Cutting a C₁₄H₁₄ non-Kekulé diradical with one hexagon into fragments: lower bounds in the Hubbard model

The molecule is C₁₄H₁₄, with the SMILES [CH2]C(=C)c1cc(C=C)cc(C=C)c1[CH2]. Its 14 carbons, numbered in that order, have one π orbital each, and the 14 bonds are 1–2–3, 4–5–6–7–8, 9–10–11–12, 13–14, 2–4, 4–13, 6–9 and 10–13. The Hamiltonian is H = −t Σ hᵢⱼ + U Σ nᵢ↑nᵢ↓, where hᵢⱼ = Σσ (c†ᵢσ cⱼσ + h.c.) hops along a bond. Here t = 1 and U = 6, so energies are in units of t.

We bound E₀, the lowest energy of this finite lattice model with 14 π electrons, using interacting pieces of at most six atoms.

Bounds are rounded outwards (lower ones down, upper ones up). Gaps and percentages come from the printed numbers.

From above, the best determinant found, with Sᶻ = 1, gives −4.496 and a matrix-product state of bond dimension 200 gives E₀ ≤ −5.729, with a hopping energy of −10.5. For a lower bound, put xᵢ = nᵢ − 1 and qᵢ = xᵢ²/2. Since Σxᵢ = 0, the on-site terms equal 6Σqᵢ. If H is cut into pieces, E₀ is at least the sum of their lowest eigenvalues, each taken over all electron numbers N and spins S (Anderson's bound).

Start with the stars (an atom and its neighbours). A piece that lies inside a larger one is dropped. Each term is shared equally among those of the nine pieces that contain it. Like pieces share a row.

piece | how many | N, S | energy ≥
−(h₁₂ + h₂₃) − (1/2)h₂₄ + 6(q₁ + q₃) + 3q₂ + (3/2)q₄ | 1 | 4, 1 | −1.2626
−(1/2)(h₂₄ + h₄₅ + h₄,₁₃) + 3q₂ + (3/2)q₄ + 2(q₅ + q₁₃) | 3 | 4, 1 | −0.8322
−(1/2)(h₄₅ + h₅₆) + (3/2)(q₄ + q₆) + 2q₅ | 2 | 3, 1/2 | −0.6813
−(1/2)(h₄,₁₃ + h₁₀,₁₃) − h₁₃,₁₄ + (3/2)(q₄ + q₁₀) + 2q₁₃ + 6q₁₄ | 1 | 4, 1 | −1.1500
−(1/2)h₆₇ − h₇₈ + (3/2)q₆ + 3q₇ + 6q₈ | 2 | 3, 1/2 | −0.8901

So E₀ ≥ −1.2626 − 3×0.8322 − 2×0.6813 − 1.1500 − 2×0.8901 = −8.0520. The pieces' ground states disagree: ⟨h₄,₁₃⟩ is 0.76 in {4, 10, 13, 14} but 0.99 in {2, 4, 5, 13} (the symmetry-averaged trial state has 0.64), and ⟨q₄⟩ is 0.028 in {1, 2, 3, 4} but 0.126 in {2, 4, 5, 13} (the trial state has 0.074). Moving a little of a term to the piece where it contributes the higher energy raises the sum.

The next table tunes the shares, then adds a free-electron piece that spans the whole graph (its minimum is −Σ|one-electron levels|), and then lets overlapping pieces trade terms Sᵢ·Sⱼ, xᵢxⱼ and longer hops that cancel in the sum. A linking piece is a bond that those rings miss, with its neighbours if that makes at most six.

pieces | how many | atoms in each | equal | tuned | free piece | trades | gap/hopping energy | seconds
bonds | 14 | 2 | −14.366 | −14.001 | −12.079 | −12.079 | 60% | 2.6
stars | 9 | 3–4 | −8.052 | −6.646 | −6.646 | −6.597 | 8.3% | 3.5
connected triples | 19 | 3 | −9.363 | −8.098 | −8.098 | −7.975 | 21% | 8.2
hexagons with linking pieces | 5 | 4–6 | −7.132 | −6.326 | −6.326 | −6.202 | 4.5% | 17
connected sets of four | 29 | 4 | −9.164 | −6.631 | −6.631 | −6.456 | 6.9% | 34
bonds with all their neighbours | 9 | 5–6 | −7.966 | −6.309 | −6.309 | −6.181 | 4.3% | 28

For the bonds with all their neighbours, the three steps remove 74%, 0% and 6% of the equal shares' gap.

Here is a whole certificate on the bonds with all their neighbours, with the shares from the column “tuned” rounded. A piece's slack is its mean in the trial state less its bound.

piece | copies | N, S | energy ≥ | slack
−(h₁₂ + h₂₃) − 0.85h₂₄ − 0.25h₄₅ − 0.2h₄,₁₃ + 6(q₁ + q₂ + q₃) + 2.85q₄ + 0.15q₅ − 0.05q₁₃ | 1 | 5, 1/2 or 7, 1/2 | −1.386 | 0.070
−0.05h₂₄ − 0.25h₄₅ − 0.1h₄,₁₃ − 0.15h₅₆ + 1.1q₄ + 1.8q₅ + 0.1q₆ + 0.05q₁₃ | 1 | 5, 1/2 | −0.254 | 0.051
−0.1h₂₄ − 0.2h₄₅ − 0.45h₄,₁₃ − 0.3h₁₀,₁₃ − 0.5h₁₃,₁₄ + 1.95q₄ + 0.15q₅ + 0.05q₁₀ + 3.15q₁₃ + 3.1q₁₄ | 1 | 6, 0 | −0.681 | 0.076
−0.3h₄₅ − 0.5h₅₆ − 0.15h₆₇ − 0.25h₆₉ + 0.15q₄ + 3.4q₅ + 2.15q₆ + 0.05q₇ + 0.35q₉ | 1 | 5, 1/2 | −0.580 | 0.100
−0.25h₄,₁₃ − 0.15h₉,₁₀ − 0.1h₁₀,₁₁ − 0.35h₁₀,₁₃ − 0.5h₁₃,₁₄ − 0.05q₄ + 0.15q₉ + 1.8q₁₀ + 0.05q₁₁ + 2.85q₁₃ + 2.9q₁₄ | 1 | 6, 0 | −0.574 | 0.058
−0.15(h₅₆ + h₆₉) − 0.7h₆₇ − h₇₈ + 0.15q₅ + 1.65q₆ + 5.9q₇ + 6q₈ + 0.1q₉ | 1 | 5, 1/2 | −0.948 | 0.042
−0.2h₅₆ − 0.15h₆₇ − 0.45h₆₉ − 0.25h₉,₁₀ + 0.35q₅ + 2q₆ + 0.05q₇ + 3.15q₉ + 0.15q₁₀ | 1 | 5, 1/2 | −0.473 | 0.082
−0.15h₆₉ − 0.25h₉,₁₀ − 0.1(h₁₀,₁₁ + h₁₀,₁₃) + 0.1(q₆ + q₁₁) + 1.75q₉ + 1.05q₁₀ + 0.05q₁₃ | 1 | 5, 1/2 | −0.287 | 0.055
−0.35h₉,₁₀ − 0.8h₁₀,₁₁ − 0.25h₁₀,₁₃ − h₁₁,₁₂ + 0.5q₉ + 2.95q₁₀ + 5.85q₁₁ + 6q₁₂ − 0.05q₁₃ | 1 | 4, 0 or 6, 0 | −1.160 | 0.080

So E₀ ≥ −1.386 − 0.254 − 0.681 − 0.580 − 0.574 − 0.948 − 0.473 − 0.287 − 1.160 = −6.343. The slacks add up to 0.614, which is this certificate's gap, and 16% of that lies in the piece on {4, 5, 6, 7, 9}. The best entry in the table of all the cuts gives −6.181 ≤ E₀ ≤ −5.729.